Ground-state bootstrap of two planar rotors with dipole-like coupling

The angles φⱼ have period 2π, and nⱼ = −i ∂/∂φⱼ has no cut-off. H = n₁² + 2n₂² + V, with
  V = −6 cos φ₁ − 2 cos φ₂ − 6 cos 2φ₁ − 4.5 cos(φ₁ + φ₂) − 1.5 cos(φ₁ − φ₂) − 2 cos 2φ₂.
Bound the ground energy E₀ on both sides.

Bounds, including derived ones, are rounded outwards (lower ones down, upper ones up). Gaps and growth factors come from the printed numbers, and keep two significant digits.

The ground state is invariant under (φ₁, φ₂) → (−φ₁, −φ₂). For an angle θ, write i[H, θ] = 2κm with [θ, m] = i, and V′ = i[m, V]. The stationarity of m sin tθ is the recursion 2κt⟨m cos tθ m⟩ = ⟨V′ sin tθ⟩ − ½κt³⟨cos tθ⟩. For instance, at t = 1:
  θ = 2φ₁: κ = 4, m = 0.5n₁, V′ = 3 sin φ₁ + 6 sin 2φ₁ + 2.25 sin(φ₁ + φ₂) + 0.75 sin(φ₁ − φ₂)
    ⟨m cos θ m⟩ = (24 + 12⟨cos φ₁⟩ − 16⟨cos 2φ₁⟩ + 3⟨cos(φ₁ + φ₂)⟩ + 9⟨cos(φ₁ − φ₂)⟩ − 12⟨cos 3φ₁⟩ − 24⟨cos 4φ₁⟩ − 9⟨cos(3φ₁ + φ₂)⟩ − 3⟨cos(3φ₁ − φ₂)⟩)/64
  θ = φ₁ + φ₂: κ = 3, m = (n₁ + 2n₂)/3, V′ = (12 sin φ₁ + 8 sin φ₂ + 24 sin 2φ₁ + 27 sin(φ₁ + φ₂) − 3 sin(φ₁ − φ₂) + 16 sin 2φ₂)/6
    ⟨m cos θ m⟩ = (27 + 8⟨cos φ₁⟩ + 12⟨cos φ₂⟩ + 3⟨cos 2φ₁⟩ − 18⟨cos(φ₁ + φ₂)⟩ + 40⟨cos(φ₁ − φ₂)⟩ − 3⟨cos 2φ₂⟩ − 12⟨cos(2φ₁ + φ₂)⟩ − 8⟨cos(φ₁ + 2φ₂)⟩ − 24⟨cos(3φ₁ + φ₂)⟩ − 27⟨cos(2φ₁ + 2φ₂)⟩ − 16⟨cos(φ₁ + 3φ₂)⟩)/72

For a real periodic F, H is the local energy ε = (H exp F)/exp F plus a positive form in the operators ∂ⱼ − ∂ⱼF. Take
  F = 3.87 cos φ₁ + 1.64 cos φ₂ − 0.05 cos 2φ₁ + 0.26 cos(φ₁ + φ₂) + 0.07 cos(φ₁ − φ₂) − 0.04 cos 2φ₂
  ∂₁F = −3.87 sin φ₁ + 0.1 sin 2φ₁ − 0.26 sin(φ₁ + φ₂) − 0.07 sin(φ₁ − φ₂)
  ∂₂F = −1.64 sin φ₂ − 0.26 sin(φ₁ + φ₂) + 0.07 sin(φ₁ − φ₂) + 0.08 sin 2φ₂
  ε = −10.2982 − 2.8254 cos φ₁ + 0.2653 cos φ₂ + 1.27025 cos 2φ₁ − 3.7018 cos(φ₁ + φ₂) − 1.2224 cos(φ₁ − φ₂) + 0.3878 cos 2φ₂ − 0.387 cos 3φ₁ + 1.0062 cos(2φ₁ + φ₂) + 0.2709 cos(2φ₁ − φ₂) + 0.8528 cos(φ₁ + 2φ₂) + 0.2296 cos(φ₁ − 2φ₂) − 0.2624 cos 3φ₂ + 0.005 cos 4φ₁ − 0.026 cos(3φ₁ + φ₂) − 0.007 cos(3φ₁ − φ₂) + 0.1014 cos(2φ₁ + 2φ₂) + 0.00735 cos(2φ₁ − 2φ₂) − 0.0416 cos(φ₁ + 3φ₂) − 0.0112 cos(φ₁ − 3φ₂) + 0.0064 cos 4φ₂
A sum of squares proves ε ≥ −14.44, so E₀ ≥ −14.44.

At level L, an operator O combines products of up to L of V's exponentials, and of up to L − 1 with one nⱼ. Every state has ⟨O†O⟩ ≥ 0, and the ground state is stationary and has ⟨O†[H, O]⟩ ≥ 0 too. The least and greatest ⟨H⟩ that they allow bound E₀, by exactly checked semidefinite duals. The gap is from the lower bound to the best trial energy, relative to the zero-point energy, E₀ − min V ≈ 7.65.

L | operators | lower, from ⟨O†O⟩ alone | lower | upper | gap | seconds
1 | 15 | −14.375 | −14.373 | none | 0.0032 | 0.07
2 | 67 | −14.34905 | −14.3485201 | 0.19 | 1.3×10⁻⁶ | 3

Trial states give E₀ ≤ −14.331 (a product state) and E₀ ≤ −14.3485102 (all |nⱼ| ≤ 15). With constraints left out at level 2:

restriction | lower | distance from the best trial energy grows by
no exponential multiplies an nⱼ | −14.3505 | ×200
only multiples of one term's angle | −14.34883 | ×32
⟨O†[H, O]⟩ ≥ 0 only at level 1, stationarity kept | −14.34899 | ×48
no product of two exponentials | −14.34896 | ×45
no new operator uses φ₁ − φ₂ | −14.348528 | ×1.8

The constraints bound other means too. The last two columns are uncertified.

mean of | certified at level 2, with ⟨H⟩ ≤ the trial energy | an optimum of ⟨O†O⟩ ≥ 0 at level 1 | product state
cos(φ₁ − φ₂) | [0.79064, 0.79073] | 0.79 | 0.80
cos(φ₁ + φ₂) | [0.81337, 0.81346] | 0.81 | 0.80
cos φ₁ | [0.93562, 0.93564] | 0.93 | 0.94
cos φ₂ | [0.85693, 0.85702] | 0.86 | 0.86
cos 2φ₁ | [0.76718, 0.76719] | 0.77 | 0.77
n₁² | [1.88988, 1.88994] | 1.88 | 1.89
n₁n₂ | [0.08726, 0.08730] | 0.083 | 0 within 10⁻⁴
n₂² | [0.81512, 0.81549] | 0.80 | 0.82

O = 0.6 sin φ₁ − sin φ₂ − 0.1 sin 2φ₁ + 0.2 sin 2φ₂ has zero mean, ⟨O[H, O]⟩ ≤ 0.991 and ⟨O²⟩ ≥ 0.156, so E₁ − E₀ ≤ 6.353 (diagonalization gives 6.255). The harmonic approximation min V + ½Σω, with min V ≈ −22 and ω ≈ 7.66, 8.80, gives −13.77, which is provably too high.